How much charge puts BeLi⁶⁺'s 1sσ level at −200/9?

An electron in ℝ³ has H = −½Δ − λ(4/r_A + 3/r_B) in atomic units, with A and B fixed 0.15 apart. 1sσ is the lowest level with axial angular momentum 0. We enclose the coupling λ at which its energy is −200/9.

Bounds are rounded outwards (lower ones down, upper ones up), and the denominator ⟨P·WP⟩ is rounded down. Gaps come from the printed bounds.

Put ξ = (r_A+r_B)/0.15, η = (r_B−r_A)/0.15 and ψ = e^(−0.5ξ)P(ξ,η). Times 2r_Ar_B, the equation becomes LP = λWP, with W = 1.05ξ + 0.15η ≥ 0.9 and
LP = −(ξ²−1)(P_ξξ − P_ξ) − 2ξ(P_ξ − 0.5P) − (1−η²)(P_ηη − 0.25P) + 2ηP_η.
L is symmetric for the weight e^(−ξ), under which ξ and η are independent, with ⟨ξ⟩ = 2, ⟨ξ²⟩ = 5, ⟨ξ³⟩ = 16, ⟨ξ⁴⟩ = 65, ⟨η²⟩ = 1/3, ⟨η⁴⟩ = 1/5, ⟨η⁶⟩ = 1/7 and ⟨η⁸⟩ = 1/9.

λ is the lowest eigenvalue of this problem, and Temple's bound needs a floor ρ under the second. The values of 1/λ are the eigenvalues of the attraction relative to −½Δ + 200/9. For one charge Z they are (3/20)Z times 1 (once), 1/2, 1/3, …, from hydrogen's levels at m = 0. By Weyl's inequality, the sum's second is at most A's second plus B's first. So 1/λ₂ ≤ (3/5)(1/2) + (9/20)(1), and ρ = 4/3 will do. Adding the two top ones already gives λ ≥ 20/21.

L acts as
L(1) = 0.25 + ξ − 0.25η²,
L(η) = 2.25η + ξη − 0.25η³,
L(η²) = −2 + 6.25η² + ξη² − 0.25η⁴,
L(ξ) = −1 − 1.75ξ + 2ξ² − 0.25ξη²,
so P = 44 + ξ + 4η + 2η² has LP = 6 + 42.25ξ + 9η + 2ξ² + 4ξη + 1.5η² + 1.75ξη² − η³ − 0.5η⁴ and WP = 46.2ξ + 6.6η + 1.05ξ² + 4.35ξη + 0.6η² + 2.1ξη² + 0.3η³.
Then ⟨P·LP⟩/⟨P·WP⟩ ≈ 4840.624/4706.360, the mean, is between 1.02852 and 1.02853, so λ ≤ 1.02853. The residual f = LP − 1.03WP is
6 − 5.336ξ + 2.202η + 0.9185ξ² − 0.4805ξη + 0.882η² − 0.413ξη² − 1.309η³ − 0.5η⁴.
Averaged over η, f² is about 39.093 − 68.295ξ + 41.432ξ² − 10.055ξ³ + 0.84364ξ⁴, and its exact coefficients give ⟨f²⟩ ≤ 3.62. The variance is at most ⟨f²/W⟩/⟨P·WP⟩, and W ≥ 0.9 puts that under 3.62/(0.9×4706.360) ≤ 0.000855. Temple's bound, mean − variance/(ρ − mean), is λ ≥ 1.02852 − 0.000855/(4/3 − 1.02853) ≥ 1.0257.

Goerisch's device recovers what W ≥ 0.9 wastes: for any polynomial w, ⟨f²/W⟩ ≤ 2⟨fw⟩ − ⟨Ww²⟩ + ⟨(f−Ww)²⟩/0.9. From 4.03 at w = 0, the best w of degrees (0,1) in ξ and η gives 4.02 (λ ≥ 1.02571), (1,2) gives 2.21 (λ ≥ 1.02697), (1,4) gives 2.19 (λ ≥ 1.02699), (2,6) gives 1.43 (λ ≥ 1.02752) and (4,8) gives 1.11 (λ ≥ 1.02774).

At w = 0, dropping any term but the 44 from 44 + ξ + 4η + 2η² leaves [1.013, 1.031] without 4η, [1.015, 1.030] without 2η² and [1.017, 1.030] without ξ.

Lehmann's method maximizes Temple's bound over all P of given degrees in ξ and η, still with ρ = 4/3. The small w has the same degrees as P, and the large w, which the gap refers to, one more in ξ and two more in η. Each row raises whichever degree turns out to help more.
degrees | λ ≥ (small w) | λ ≥ (large w) | λ ≤ | gap/λ | time
(0,0) | 1.000 | 1.013 | 1.032 | 1.8% | 2 ms
(0,1) | 1.011 | 1.019 | 1.030 | 1.1% | 3 ms
(0,2) | 1.0213 | 1.0243 | 1.0294 | 0.50% | 4 ms
(1,2) | 1.02709 | 1.02759 | 1.02852 | 0.090% | 10 ms
(2,2) | 1.02807 | 1.02820 | 1.02846 | 0.025% | 20 ms
(3,2) | 1.028310 | 1.028358 | 1.028444 | 0.0084% | 30 ms
(4,2) | 1.028378 | 1.028403 | 1.028442 | 0.0038% | 60 ms
(5,2) | 1.028399 | 1.028417 | 1.028442 | 0.0024% | 80 ms
(5,3) | 1.0284266 | 1.0284310 | 1.0284405 | 0.00092% | 0.1 s

By scaling, charges 4 and 3 at the distance 0.15λ have the energy (−200/9)/λ². By the virial theorem, distance times energy falls as they part, so BeLi⁶⁺ at 0.15 has 1sσ above (−200/9)/1.028431 ≥ −21.61.